Energy bounds for the spin-½ Heisenberg chain with bonds from the substitution A → ABAB, B → AA

An infinite chain has spins Sₙ of length ½ (ħ = 1). A bond of type A adds 0.75 Sₙ·Sₙ₊₁ to H, and one of type B adds Sₙ·Sₙ₊₁. The letters are those of the infinite word that A → ABAB, B → AA generates. Bound the ground-state energy per site, e.

Bounds are rounded outwards (lower ones down, upper ones up). Gaps come from the printed bounds.

The word begins ABABAAABABAAABABABABABAB. The letter counts transform by [[2, 2], [2, 0]], with leading eigenvalue 1 + √5, so A and B have frequencies (−1 + √5)/2 and (3 − √5)/2. Counting longer words in the substituted ones gives theirs likewise. Share each term equally among the windows of three spins that hold it. H is the sum of the windows' operators, so e is at least the mean of their lowest levels.

bonds | frequency | operator | lowest level
AA | −2 + √5 | 0.375 S₁·S₂ + 0.375 S₂·S₃ | −0.375
AB | (3 − √5)/2 | 0.375 S₁·S₂ + 0.5 S₂·S₃ | −(7 + 2√13)/32 ≈ −0.4441
BA | (3 − √5)/2 | 0.5 S₁·S₂ + 0.375 S₂·S₃ | −(7 + 2√13)/32 ≈ −0.4441

So e ≥ −0.4278.

On five spins equal shares give −0.4136. Shares may depend on the word, if they still add up along the chain. These optimized and rounded ones do better:

bonds | frequency | operator | lowest level
AAAB | (−2 + √5)/2 | 0.1 S₁·S₂ + 0.25 S₂·S₃ + 0.2 S₃·S₄ + 0.1 S₄·S₅ | −0.3061
AABA | (−2 + √5)/2 | 0.15 S₁·S₂ + 0.3 S₂·S₃ + 0.4 S₃·S₄ + 0.15 S₄·S₅ | −0.4733
ABAA | (−2 + √5)/2 | 0.15 S₁·S₂ + 0.4 S₂·S₃ + 0.3 S₃·S₄ + 0.15 S₄·S₅ | −0.4733
ABAB | (5 − 2√5)/2 | 0.15 S₁·S₂ + 0.35 S₂·S₃ + 0.25 S₃·S₄ + 0.15 S₄·S₅ | −0.4269
BAAA | (−2 + √5)/2 | 0.1 S₁·S₂ + 0.2 S₂·S₃ + 0.2 S₃·S₄ + 0.1 S₄·S₅ | −(2 + √13)/20 ≈ −0.2803
BABA | (5 − 2√5)/2 | 0.15 S₁·S₂ + 0.2 S₂·S₃ + 0.35 S₃·S₄ + 0.15 S₄·S₅ | −0.4123

So e ≥ −0.4025.

From above, cut the chain into blocks in symmetrized ground states, so that cut bonds average to zero. For example, open blocks have ground energies −0.563 for A, −0.750 for B, −1.212 for AAA, −1.385 for AAB, −1.286 for ABA and −1.563 for BAB. Optimized cuts give e ≤ −0.352 for blocks of up to 2 spins, −0.369 for 4, −0.376 for 6, −0.379 for 8, −0.381 for 10, −0.382 for 12 and −0.383 for 14. With up to six, the main blocks are BAAAB (44% of the spins), BABAB (26%) and BABAA (18%). After 6 substitutions A and B become blocks of 1344 and 832 spins that tile the chain with the frequencies of A and B. On them, matrix-product states of bond dimension 16 have energies of at most −522.334 and −323.530, so the mean energy over the mean length gives e ≤ −0.3887.

In the optimized lower bounds below, each window may pass to the next any operator on their common spins, which can beat the shares printed above. A gap is the distance to −0.3887, as a fraction of |e| ≈ 0.3887.

spins | words | equal shares | gap | optimized | gap | time
3 | 3 | −0.4278 | 10% | −0.4278 | 10% | 0.06 s
4 | 5 | −0.458 | 18% | −0.4271 | 9.9% | 0.2 s
5 | 6 | −0.4136 | 6.4% | −0.402 | 3.4% | 0.3 s
6 | 7 | −0.426 | 9.6% | −0.402 | 3.4% | 0.4 s
7 | 8 | −0.407 | 4.7% | −0.3942 | 1.4% | 0.8 s
8 | 10 | −0.413 | 6.3% | −0.3941 | 1.4% | 3 s

Hence −0.3941 ≤ e ≤ −0.3887. The lower bound comes from the optimized windows of eight spins in this table, by a separate certificate that is not printed.